Order of two Bloch levels at Γ in a hexagonal lattice with space group P3̄c1

A particle in the infinite continuum has H = −∇² + V, with

V = 0.3 C₁ + 0.3 C₂ + 0.4 C₃
C₁ = cos x + cos y + cos(x − y)
C₂ = cos(x + 2z) + cos(y − 2z) + cos(x − y − 2z)
C₃ = [sin(2x − y) − sin(x − 2y) − sin(x + y)] sin z

The coordinates are the phases bᵢ·r of the cell's reciprocal basis, so ∇² = ∂x² + ∂x∂y + ∂y² + 0.5∂z², with energies in units of ħ²b₁²/2m. Reciprocal vectors G = (h, j, l) have integer entries, and |G|² = h² + hj + j² + 0.5l².

At Bloch vector k = (0, 0, 0), sector A is even under (x, y, z) → (−x, −x + y, −z + π), and odd under (−x + y, y, z + π). Sector B is odd under (−x + y, y, z + π) and (−x, −x + y, −z + π). Bound their lowest levels, E_A and E_B, and Δ = E_B − E_A.

Bounds are rounded outwards (lower ones down, upper ones up), and each term in a sum's upper bound is rounded up. Percentages, and bounds on Δ for this V, come from the printed numbers.

Term by term V ≥ −(0.3×3 + 0.3×3 + 0.4×3) = −3, and subdividing the cell proves V ≥ v = −1.36.

Sector A has symmetrized waves of kinetic energy 0.5, 1.5, 1.5, …, of which six are needed.

function | kinetic energy t | mean square
f₁ = sin z | 0.5 | 1/2
f₂ = sin(x + z) − sin(y − z) − sin(x − y − z) | 1.5 | 3/2
f₃ = sin(x − z) − sin(y + z) − sin(x − y + z) | 1.5 | 3/2
f₄ = sin(2x − y) − sin(x − 2y) − sin(x + y) | 3 | 3/2
f₅ = [sin(2x − y) − sin(x − 2y) − sin(x + y)] cos 2z | 5 | 3/4
f₆ = sin(x + 3z) − sin(y − 3z) − sin(x − y − 3z) | 5.5 | 3/2

C₁f₁ = (1/2) f₂ − (1/2) f₃
C₂f₁ = −(1/2) f₂ + (1/2) f₆
C₃f₁ = (1/2) f₄ − (1/2) f₅
Vf₁ = −0.15 f₃ + 0.2 f₄ − 0.2 f₅ + 0.15 f₆

So f₁ has energy θ = 0.5, and squared couplings (after normalization) w₃ = 0.15²×3 = 0.0675, w₄ = 0.2²×3 = 0.12, w₅ = 0.2²×(3/2) = 0.06 and w₆ = 0.15²×3 = 0.0675. W = V − v is nonnegative with mean 1.36 in f₁, so Cauchy–Schwarz gives W ≥ |Wf₁⟩⟨Wf₁|/⟨f₁, Wf₁⟩ (Aronszajn). This rank-one term lifts the lowest level of −∇² + v from −0.86 to at least E, for any E between that and the next level, 0.14, at which Σ w/(t + v − E) ≤ 1.36²/(E + 0.86) − 1.36. At E = 0.02 the left side is 0.0675/0.12 + 0.12/1.62 + 0.06/3.62 + 0.0675/4.12 ≤ 0.563 + 0.075 + 0.017 + 0.017 = 0.672 and the right is at least 0.741, so E_A ≥ 0.02. V averages −0.3 in f₃, so f₁ + u f₃ has energy (0.5 − 0.9 u + 3.6 u²)/(1 + 3 u²), and u = 0.19 gives E_A ≤ 0.42.

Sector B starts at t = 0.5, 1.5, 1.5, …, of which five are needed.

function | t | mean square
g₁ = cos z | 0.5 | 1/2
g₂ = cos(x + z) + cos(y − z) + cos(x − y − z) | 1.5 | 3/2
g₃ = cos(x − z) + cos(y + z) + cos(x − y + z) | 1.5 | 3/2
g₄ = [sin(2x − y) − sin(x − 2y) − sin(x + y)] sin 2z | 5 | 3/4
g₅ = cos(x + 3z) + cos(y − 3z) + cos(x − y − 3z) | 5.5 | 3/2

C₁g₁ = (1/2) g₂ + (1/2) g₃
C₂g₁ = (1/2) g₂ + (1/2) g₅
C₃g₁ = (1/2) g₄
Vg₁ = 0.3 g₂ + 0.15 g₃ + 0.2 g₄ + 0.15 g₅

Here θ = 0.5, and w₂ = 0.3²×3 = 0.27, w₃ = 0.15²×3 = 0.0675, w₄ = 0.2²×(3/2) = 0.06 and w₅ = 0.15²×3 = 0.0675. Now W has mean 1.36, and E = −0.15 lies between −0.86 and 0.14. The sum is 0.3375/0.29 + 0.06/3.79 + 0.0675/4.29 ≤ 1.164 + 0.016 + 0.016 = 1.196, against 1.36²/0.71 − 1.36 ≥ 1.245, so E_B ≥ −0.15. V averages 0 in g₂, so g₁ + u g₂ has energy (0.5 + 1.8 u + 4.5 u²)/(1 + 3 u²), and u = −0.25 gives E_B ≤ 0.28.

So far −0.57 ≤ Δ ≤ 0.26, which leaves the order open. Now let P project on a sector's n functions of least kinetic energy, listed above or not. Ritz's upper bound ignores the rest. Schur's lower bound keeps the couplings to them, but lowers V to −1.36 among them. Aronszajn's lowers W = V + 1.36 ≥ 0 to WP(PWP)⁻¹PW, and also bounds the second level, which Temple's inequality needs.

sector | n | Ritz (upper) | Schur | Aronszajn | Temple | (upper − best lower)/splitting | time
A | 1 | 0.50 | −0.03 | 0.02 | no bound | 459% | 4 ms
A | 3 | 0.41 | 0.28 | 0.29 | −0.02 | 115% | 4 ms
A | 8 | 0.362 | 0.327 | 0.328 | 0.169 | 33% | 4 ms
A | 19 | 0.33665 | 0.33626 | 0.33627 | 0.33186 | 0.36% | 5 ms
A | 45 | 0.3363210 | 0.3363197 | 0.3363198 | 0.3362884 | 0.0011% | 9 ms
B | 1 | 0.50 | −0.30 | −0.15 | no bound | 621% | 4 ms
B | 3 | 0.269 | 0.215 | 0.220 | 0.108 | 47% | 4 ms
B | 7 | 0.258 | 0.223 | 0.225 | 0.135 | 32% | 5 ms
B | 16 | 0.23218 | 0.23162 | 0.23163 | 0.22814 | 0.53% | 5 ms
B | 37 | 0.231716 | 0.231705 | 0.231705 | 0.231577 | 0.011% | 8 ms
B | 83 | 0.23170602 | 0.23170601 | 0.23170600 | 0.23170583 | 9.6×10⁻⁶% | 18 ms

Hence −0.10461499 ≤ Δ ≤ −0.10461378, and B is lower. Among all the levels at this k (uncertified), E_A is band 3 and E_B is band 2.

First-order perturbation theory gives Δ = 0, missing the splitting. Second order gives 0.5 − 0.0675/1 − 0.12/2.5 − 0.06/4.5 − 0.0675/5 ≈ 0.3577 for A, which is provably too high, by about 20% of |Δ|. For B it gives 0.5 − 0.3375/1 − 0.06/4.5 − 0.0675/5 ≈ 0.1357, which is provably too low, by about 92% of |Δ|.

With λV in place of V, the two unrounded second-order sums predict Δ ≈ −0.222 λ².

λ | predicted | certified Δ
−1 | −0.222 | [−0.271, −0.270]
0.25 | −0.0139 | [−0.0120, −0.0119]
0.5 | −0.0555 | [−0.0399, −0.0398]
1 | −0.222 | [−0.105, −0.104]
2 | −0.888 | [−0.155, −0.154]
4 | −3.55 | [−0.104, −0.103]